Stretching zero-point energy of ethylphosphine

Consider the 9 bonds of ethylphosphine (SMILES CCP), with the dihedral C–C–P–(lone pair) near 60°, leaving out all other motion: 1 is C–C (1.531 Å, a = 1.72 Å⁻¹); 2 is C–P (1.884 Å, a = 1.53 Å⁻¹); 3 is C–H (1.101 Å, a = 1.96 Å⁻¹); 4 is C–H (1.103 Å, a = 1.95 Å⁻¹); 5 is C–H (1.103 Å, a = 1.94 Å⁻¹); 6 is C–H (1.102 Å, a = 1.94 Å⁻¹); 7 is C–H (1.102 Å, a = 1.94 Å⁻¹); 8 is P–H (1.431 Å, a = 1.63 Å⁻¹); 9 is P–H (1.432 Å, a = 1.63 Å⁻¹). With Δrᵢ a bond's extension and aᵢ its Morse parameter, let xᵢ = aᵢΔrᵢ ∈ ℝ, pᵢ = −i∂/∂xᵢ and yᵢ = 1 − exp(−xᵢ). Wilson's kinetic matrix and B3LYP/def2-SVP force constants, rounded and without couplings under 0.4%, give symmetric matrices g and f. In cm⁻¹, H = p·gp + y·fy, with

p·gp = 8.31p₁² + 4.56p₂² + 69.7p₃² + 68.9p₄² + 68.2(p₅² + p₆² + p₇²) + 45.9(p₈² + p₉²) − 2.8p₁p₂ − 3.3p₁p₃ − 3.2(p₁p₄ + p₅p₆ + p₅p₇ + p₆p₇) − 3.4(p₁p₅ + p₁p₆ + p₁p₇) − 3p₂p₃ − 2.3p₂p₄ − 0.34p₂p₈ − 0.35p₂p₉ − 3.1p₃p₄,
y·fy = 38000y₁² + 29100y₂² + 34300(y₃² + y₄²) + 35000y₅² + 35100(y₆² + y₇²) + 30600y₈² + 30400y₉² + 2900y₁y₂ + 1100(y₁y₃ + y₁y₄) + 1300(y₁y₅ + y₁y₇) + 1200y₁y₆ + 410y₂y₃ + 890y₂y₄ − 300y₂y₆ + 380y₂y₈ + 580y₂y₉ + 430y₃y₄ − 270y₄y₉ + 390y₅y₆ + 350y₅y₇ + 370y₆y₇.

Bound its lowest eigenvalue E. All claims are about this model, not about experiment.

Bounds, including any figure marked "at least", are rounded outwards (lower ones down, upper ones up); within lower bounds, ε and d·η/2 are rounded up, and the bonds' energies down. The percentages below come from the printed numbers.

Uncoupled, each bond would be a Morse oscillator with energy √(gᵢᵢfᵢᵢ) − gᵢᵢ/4, in all 559.866 + 363.135 + 1528.767 + 1520.068 + 1527.942 + 1530.147 + 1530.147 + 1173.658 + 1169.779 = 10903.509. Since |2gᵢⱼpᵢpⱼ| ≤ ε(gᵢᵢpᵢ² + gⱼⱼpⱼ²) for ε = |gᵢⱼ|/√(gᵢᵢgⱼⱼ), and likewise for f, paying for the cross terms leaves the shares (0.42, 0.597, 0.823, 0.845, 0.88, 0.88, 0.88, 0.988, 0.987) of the gᵢᵢ and (0.871, 0.912, 0.97, 0.957, 0.971, 0.966, 0.971, 0.993, 0.985) of the fᵢᵢ. So E ≥ 339 + 268.1 + 1367.15 + 1367.86 + 1413.15 + 1411.5 + 1415.19 + 1162.53 + 1153.38 = 9897.86, and with one quantum in bond 2 the next level is at least 10430.

Completing a square with any vector field F(x) gives p·gp ≥ div F − F·g⁻¹F. Take F = N(y − η) for a matrix N with diagonal d, so that div F = Σdᵢ(1 − yᵢ), and put η = f⁻¹d/2. What remains is a quadratic form, and

E ≥ tr N − d·η/2 whenever f − Nᵀg⁻¹N ⪰ 0.

For N = diag(380.5, 251.4, 1457.1, 1458, 1477.1, 1477.6, 1479.1, 1181.8, 1175.9) that matrix has the pivots 19000, 13800, 2780, 2100, 2420, 1900, 341, 107, 12.4, and E ≥ 10338.5 − 100.68. The choice N = √(gf) makes the matrix vanish. Its trace is half the sum of the harmonic frequencies 695.0, 1120.1, 2362.4, 2370.2, 3034.5, 3056.4, 3109.7, 3119.2, 3122.3, which before their rounding is at least 10994.916. It has d = (552.61, 356.98, 1545.37, 1536.55, 1544.21, 1546.42, 1546.42, 1185.12, 1181.23) and η = (0.00534, 0.00516, 0.0223, 0.0222, 0.0217, 0.0217, 0.0217, 0.0193, 0.0195), whose unrounded values give d·η/2 ≤ 109.970.

From above, take the product of exp(−bᵢ(1 − mᵢ)xᵢ + bᵢyᵢ), with b = (67.62, 79.88, 22.18, 22.31, 22.65, 22.69, 22.69, 25.82, 25.74) and means ⟨y⟩ = m = (0.00546, 0.00528, 0.0223, 0.0222, 0.0217, 0.0217, 0.0217, 0.0193, 0.0195). Its energy is 5397.67 (kinetic) + 5397.62 (variances) + 110.04 (m·fm). Ritz's method multiplies it by polynomials in y. Each distance below is to the best opposite bound, 10884.946 or 10885.018, relative to the anharmonic correction 109.970.

method | bound | distance | time
N diagonal | ≥ 10237.82 | 589% | 50 ms
N on bonds that meet (39 entries) | ≥ 10874.9 | 9.2% | 60 ms
N full (81 entries) | ≥ 10884.946 | 0.065% | 30 ms
degree 0 (1 function) | ≤ 10905.4 | 19% | 60 ms
degree 2 (55 functions) | ≤ 10885.57 | 0.57% | 70 ms
degree 4 (715 functions) | ≤ 10885.031 | 0.077% | 200 ms
degree 6 (5005 functions) | ≤ 10885.018 | 0.065% | 600 ms

Temple's inequality cannot start, since 10430 is 455 below the trial energy. So 10884.946 ≤ E ≤ 10885.018 for ethylphosphine, and the uncoupled value is too high by at least 18.

Forcing some entries of N to zero, and maximizing its trace again, shows what the 5 kinds of pair with the largest |NᵢⱼNⱼᵢ| are worth; the loss is the fall in the lower bound. Couplings are relative to the geometric mean of the diagonal, and the correlation of the y's is the Ritz state's.

pairs | bonds | in g | in f | correlation | loss
(1,2) | C–C, C–P | −0.227 | 0.044 | −0.137 | 87
(2,3) | C–P, C–H | −0.084 | 0.006 | −0.036 | 57
(1,3) | C–C, C–H | −0.069 | 0.015 | −0.038 | 46
(1,6) | C–C, C–H | −0.071 | 0.016 | −0.040 | 45
(1,4) | C–C, C–H | −0.067 | 0.015 | −0.036 | 44

For other masses, recalculate the full N, and the Ritz value at degree 6 with b and m adapted to the new g. A deuteron on bond 3 makes g₃₃ = 37.6 and 10480.201 ≤ E ≤ 10480.278. A deuteron on bond 4 makes g₄₄ = 37.12 and 10482.161 ≤ E ≤ 10482.238. A deuteron on bond 5 makes g₅₅ = 36.75 and 10480.576 ≤ E ≤ 10480.652. A deuteron on bond 6 makes g₆₆ = 36.75 and 10480.010 ≤ E ≤ 10480.085. A deuteron on bond 7 makes g₇₇ = 36.75 and 10479.993 ≤ E ≤ 10480.068. A deuteron on bond 8 makes g₈₈ = 23.7 and 10556.931 ≤ E ≤ 10557.002. A deuteron on bond 9 makes g₉₉ = 23.7 and 10558.047 ≤ E ≤ 10558.118. These brackets do not decide which site is lowest.

Gaps and ratios use the printed bounds unless stated. Intermediate decimals and uncertified values are each rounded from full precision. The final lower bound is that of the full N, kept to eight decimals.